Order of two Bloch levels at M in a hexagonal lattice with space group P6/mcc

A particle in the infinite continuum has H = −∇² + V, with

V = −0.2 C₁ + 0.1 C₂ + 0.1 C₃
C₁ = cos x + cos y + cos(x − y)
C₂ = cos(2x − y) + cos(x − 2y) + cos(x + y)
C₃ = [cos(3x − 2y) − cos(3x − y) − cos(2x − 3y) + cos(2x + y) + cos(x − 3y) − cos(x + 2y)] cos z

The coordinates are the phases bᵢ·r of the cell's reciprocal basis, so ∇² = ∂x² + ∂x∂y + ∂y² + 1.5∂z², with energies in units of ħ²b₁²/2m. Reciprocal vectors G = (h, j, l) have integer entries, and |G|² = h² + hj + j² + 1.5l².

At Bloch vector k = (1/2, 0, 0), sector A is even under (x, y, z) → (x, x − y, z + π) and (x, y, −z), and odd under (−x, −x + y, z + π). Sector B is even under (−x, −x + y, z + π), (x, y, −z) and (x, x − y, −z + π). Bound their lowest levels, E_A and E_B, and Δ = E_B − E_A.

Bounds are rounded outwards (lower ones down, upper ones up). Percentages and bounds on Δ come from the printed numbers.

Term by term V ≥ −(0.2×3 + 0.1×3 + 0.1×6) = −1.5, and subdividing the cell proves V ≥ v = −0.434.

Sector A has symmetrized waves of kinetic energy 0.25, 1.75, 2.25, …, of which 21 are needed.

function | kinetic energy t | mean square
f₁ = sin(x/2) | 0.25 | 1/2
f₂ = sin(3x/2 − y) + sin(x/2 + y) | 1.75 | 1
f₃ = sin(3x/2) | 2.25 | 1/2
f₄ = sin(3x/2 − y) cos z − sin(x/2 + y) cos z | 3.25 | 1/2
f₅ = sin(3x/2 − 2y) − sin(x/2 − 2y) | 3.25 | 1
f₆ = sin(5x/2 − y) + sin(3x/2 + y) | 4.75 | 1
f₇ = sin(3x/2 − 2y) cos z + sin(x/2 − 2y) cos z | 4.75 | 1/2
f₈ = sin(5x/2 − 2y) + sin(x/2 + 2y) | 5.25 | 1
f₉ = sin(5x/2) | 6.25 | 1/2
f₁₀ = sin(5x/2 − y) cos z − sin(3x/2 + y) cos z | 6.25 | 1/2
f₁₁ = sin(5x/2 − 2y) cos z − sin(x/2 + 2y) cos z | 6.75 | 1/2
f₁₂ = sin(5x/2 − 3y) − sin(x/2 − 3y) | 7.75 | 1
f₁₃ = sin(3x/2 − 3y) cos z | 8.25 | 1/4
f₁₄ = sin(7x/2 − 2y) + sin(3x/2 + 2y) | 9.25 | 1
f₁₅ = sin(5x/2 − 3y) cos z + sin(x/2 − 3y) cos z | 9.25 | 1/2
f₁₆ = sin(7x/2 − 2y) cos z − sin(3x/2 + 2y) cos z | 10.75 | 1/2
f₁₇ = sin(7x/2 − y) cos z − sin(5x/2 + y) cos z | 11.25 | 1/2
f₁₈ = sin(5x/2 − 4y) cos z + sin(3x/2 − 4y) cos z | 13.75 | 1/2
f₁₉ = sin(7x/2 − 4y) cos z + sin(x/2 − 4y) cos z | 15.75 | 1/2
f₂₀ = sin(9x/2 − 2y) cos z − sin(5x/2 + 2y) cos z | 16.75 | 1/2
f₂₁ = sin(9x/2 − 3y) cos z − sin(3x/2 + 3y) cos z | 17.25 | 1/2

C₁f₁ = −(1/2) f₁ + (1/2) f₂ + (1/2) f₃
C₂f₁ = −(1/2) f₂ + (1/2) f₅ + (1/2) f₆
C₃f₁ = (1/2) f₁₀ − (1/2) f₁₁ + f₁₃ − (1/2) f₁₅ + (1/2) f₁₆ − (1/2) f₁₇
Vf₁ = 0.1 f₁ − 0.15 f₂ − 0.1 f₃ + 0.05 f₅ + 0.05 f₆ + 0.05 f₁₀ − 0.05 f₁₁ + 0.1 f₁₃ − 0.05 f₁₅ + 0.05 f₁₆ − 0.05 f₁₇
C₁f₂ = f₁ + f₃ + (1/2) f₅ + (1/2) f₆ + (1/2) f₈
C₂f₂ = −f₁ + (1/2) f₂ − (1/2) f₅ + f₉ + (1/2) f₁₂ + (1/2) f₁₄
C₃f₂ = −(1/2) f₄ + (1/2) f₇ − (1/2) f₁₅ + (1/2) f₁₇ + (1/2) f₁₈ − (1/2) f₁₉ − (1/2) f₂₀ + (1/2) f₂₁
Vf₂ = −0.3 f₁ + 0.05 f₂ − 0.2 f₃ − 0.05 f₄ − 0.15 f₅ − 0.1 f₆ + 0.05 f₇ − 0.1 f₈ + 0.1 f₉ + 0.05 f₁₂ + 0.05 f₁₄ − 0.05 f₁₅ + 0.05 f₁₇ + 0.05 f₁₈ − 0.05 f₁₉ − 0.05 f₂₀ + 0.05 f₂₁

So f₁ has energy θ = 0.25 + 0.1 = 0.35, and squared couplings (after normalization) w₂ = 0.15²×2 = 0.045, w₃ = 0.1² = 0.01, w₅ = 0.05²×2 = 0.005, w₆ = 0.05²×2 = 0.005, w₁₀ = 0.05² = 0.0025, w₁₁ = 0.05² = 0.0025, w₁₃ = 0.1²/2 = 0.005, w₁₅ = 0.05² = 0.0025, w₁₆ = 0.05² = 0.0025 and w₁₇ = 0.05² = 0.0025. Orthogonal to f₁ and f₂, H ≥ t + v ≥ 2.25 − 0.434 = 1.816. So E = 0.306 is a lower bound if the Schur complement of H − E on f₁ and f₂ is nonnegative. Each other function lowers that by at most the product of its couplings over t + v − E, which leaves 1/2 × [[a, b], [b, c]], with
a = 0.044 − 0.01/1.51 − 0.005/2.51 − 0.005/4.01 − 0.0025/5.51 − 0.0025/6.01 − 0.005/7.51 − 0.0025/8.51 − 0.0025/10.01 − 0.0025/10.51 ≥ 0.03182
c = 2.988 − 0.04/1.51 − 0.0475/2.51 − 0.0225/4.01 − 0.02/4.51 − 0.01/5.51 − 0.005/7.01 − 0.0075/8.51 − 0.0025/10.51 − 0.0025/13.01 − 0.0025/15.01 − 0.0025/16.01 − 0.0025/16.51 ≥ 2.92822
|b| = |−0.3 − 0.02/1.51 + 0.015/2.51 + 0.01/4.01 − 0.0025/8.51 + 0.0025/10.51| ≤ 0.30484
As a > 0 and ac ≥ b², E_A ≥ 0.306. From above, f₁ + u f₂ has energy (0.35 − 0.6 u + 3.6 u²)/(1 + 2 u²), and u = 0.1 gives E_A ≤ 0.3197.

Sector B starts at t = 0.25, 0.75, 1.75, …, of which 16 are needed.

function | t | mean square
g₁ = cos(x/2) | 0.25 | 1/2
g₂ = cos(x/2 − y) | 0.75 | 1/2
g₃ = cos(3x/2 − y) + cos(x/2 + y) | 1.75 | 1
g₄ = cos(3x/2) | 2.25 | 1/2
g₅ = cos(3x/2 − 2y) + cos(x/2 − 2y) | 3.25 | 1
g₆ = cos(5x/2 − y) + cos(3x/2 + y) | 4.75 | 1
g₇ = cos(3x/2 − 2y) cos z − cos(x/2 − 2y) cos z | 4.75 | 1/2
g₈ = cos(5x/2 − 2y) + cos(x/2 + 2y) | 5.25 | 1
g₉ = cos(5x/2 − y) cos z − cos(3x/2 + y) cos z | 6.25 | 1/2
g₁₀ = cos(5x/2 − 2y) cos z − cos(x/2 + 2y) cos z | 6.75 | 1/2
g₁₁ = cos(3x/2 − 3y) | 6.75 | 1/2
g₁₂ = cos(5x/2 − 3y) cos z − cos(x/2 − 3y) cos z | 9.25 | 1/2
g₁₃ = cos(7x/2 − 2y) cos z − cos(3x/2 + 2y) cos z | 10.75 | 1/2
g₁₄ = cos(7x/2 − y) cos z − cos(5x/2 + y) cos z | 11.25 | 1/2
g₁₅ = cos(7x/2 − 3y) cos z − cos(x/2 + 3y) cos z | 12.25 | 1/2
g₁₆ = cos(5x/2 − 4y) cos z − cos(3x/2 − 4y) cos z | 13.75 | 1/2

C₁g₁ = (1/2) g₁ + g₂ + (1/2) g₃ + (1/2) g₄
C₂g₁ = (1/2) g₃ + (1/2) g₅ + (1/2) g₆
C₃g₁ = −(1/2) g₉ + (1/2) g₁₀ − (1/2) g₁₂ + (1/2) g₁₃ − (1/2) g₁₄
Vg₁ = −0.1 g₁ − 0.2 g₂ − 0.05 g₃ − 0.1 g₄ + 0.05 g₅ + 0.05 g₆ − 0.05 g₉ + 0.05 g₁₀ − 0.05 g₁₂ + 0.05 g₁₃ − 0.05 g₁₄
C₁g₂ = g₁ + (1/2) g₃ + (1/2) g₅
C₂g₂ = (1/2) g₂ + g₄ + (1/2) g₈ + (1/2) g₁₁
C₃g₂ = −(1/2) g₇ + (1/2) g₉ − (1/2) g₁₃ + (1/2) g₁₅ − (1/2) g₁₆
Vg₂ = −0.2 g₁ + 0.05 g₂ − 0.1 g₃ + 0.1 g₄ − 0.1 g₅ − 0.05 g₇ + 0.05 g₈ + 0.05 g₉ + 0.05 g₁₁ − 0.05 g₁₃ + 0.05 g₁₅ − 0.05 g₁₆

Here θ = 0.25 − 0.1 = 0.15, and w₂ = 0.2² = 0.04, w₃ = 0.05²×2 = 0.005, w₄ = 0.1² = 0.01, w₅ = 0.05²×2 = 0.005, w₆ = 0.05²×2 = 0.005, w₉ = 0.05² = 0.0025, w₁₀ = 0.05² = 0.0025, w₁₂ = 0.05² = 0.0025, w₁₃ = 0.05² = 0.0025 and w₁₄ = 0.05² = 0.0025. Keeping g₁ and g₂, with E = 0.078 below 1.75 − 0.434:
a = 0.072 − 0.005/1.238 − 0.01/1.738 − 0.005/2.738 − 0.005/4.238 − 0.0025/5.738 − 0.0025/6.238 − 0.0025/8.738 − 0.0025/10.238 − 0.0025/10.738 ≥ 0.0576
c = 0.722 − 0.02/1.238 − 0.01/1.738 − 0.02/2.738 − 0.0025/4.238 − 0.005/4.738 − 0.0025/5.738 − 0.0025/6.238 − 0.0025/10.238 − 0.0025/11.738 − 0.0025/13.238 ≥ 0.6896
|b| = |−0.2 − 0.01/1.238 + 0.01/1.738 + 0.01/2.738 + 0.0025/5.738 + 0.0025/10.238| ≤ 0.198
As a > 0 and ac ≥ b², E_B ≥ 0.078. From above, g₁ + u g₂ has energy (0.15 − 0.4 u + 0.8 u²)/(1 + u²), and u = 0.28 gives E_B ≤ 0.094.

So far −0.2417 ≤ Δ ≤ −0.212, which already puts B lower. Now let P project on a sector's n functions of least kinetic energy, listed above or not. Ritz's upper bound ignores the rest. Schur's lower bound keeps the couplings to them, but lowers V to −0.434 among them. Aronszajn's lowers W = V + 0.434 ≥ 0 to WP(PWP)⁻¹PW, and also bounds the second level, which Temple's inequality needs.

sector | n | Ritz (upper) | Schur | Aronszajn | Temple | (upper − best lower)/splitting | time
A | 1 | 0.350 | 0.293 | 0.298 | 0.273 | 23% | 5 ms
A | 4 | 0.3123 | 0.3084 | 0.3085 | 0.2973 | 1.7% | 5 ms
A | 9 | 0.3111 | 0.3087 | 0.3087 | 0.2991 | 1.1% | 6 ms
A | 20 | 0.30928 | 0.30882 | 0.30882 | 0.30612 | 0.20% | 8 ms
A | 44 | 0.3088496 | 0.3088455 | 0.3088456 | 0.3088022 | 0.0018% | 13 ms
B | 1 | 0.15 | 0.00 | 0.04 | −0.06 | 48% | 5 ms
B | 3 | 0.0867 | 0.0809 | 0.0811 | 0.0599 | 2.5% | 5 ms
B | 8 | 0.0831 | 0.0818 | 0.0819 | 0.0706 | 0.53% | 6 ms
B | 18 | 0.08251 | 0.08193 | 0.08194 | 0.07484 | 0.25% | 7 ms
B | 41 | 0.0819595 | 0.0819583 | 0.0819583 | 0.0819323 | 0.00053% | 11 ms

Hence −0.2268913 ≤ Δ ≤ −0.2268861, and B is lower. Among all the levels at this k (uncertified), E_A is band 2 and E_B is band 1.

First-order perturbation theory gives Δ = −0.2. Second order gives 0.35 − 0.045/1.5 − 0.01/2 − 0.005/3 − 0.005/4.5 − 0.0025/6 − 0.0025/6.5 − 0.005/8 − 0.0025/9 − 0.0025/10.5 − 0.0025/11 ≈ 0.31005 for A, which is provably too high, by about 0.53% of |Δ|. For B it gives 0.15 − 0.04/0.5 − 0.005/1.5 − 0.01/2 − 0.005/3 − 0.005/4.5 − 0.0025/6 − 0.0025/6.5 − 0.0025/9 − 0.0025/10.5 − 0.0025/11 ≈ 0.05734, which is provably too low, by about 11% of |Δ|.

Against E_A ≈ 0.308846 (from a more precise calculation), at n = 9 the Ritz value, 0.311010, is 0.002164 too high and the Schur bound, 0.308700, is 0.000146 too low. The omitted part of the state has mean kinetic energy 7.9 and mean potential 0.04 (uncertified), where the bound assumes −0.434. Giving every omitted function the least of their kinetic energies, 6.25, makes the Schur bound 0.307856, which multiplies its error by 6.8. Using the floor −1.5 instead makes the Schur bound 0.308292, which multiplies its error by 3.8.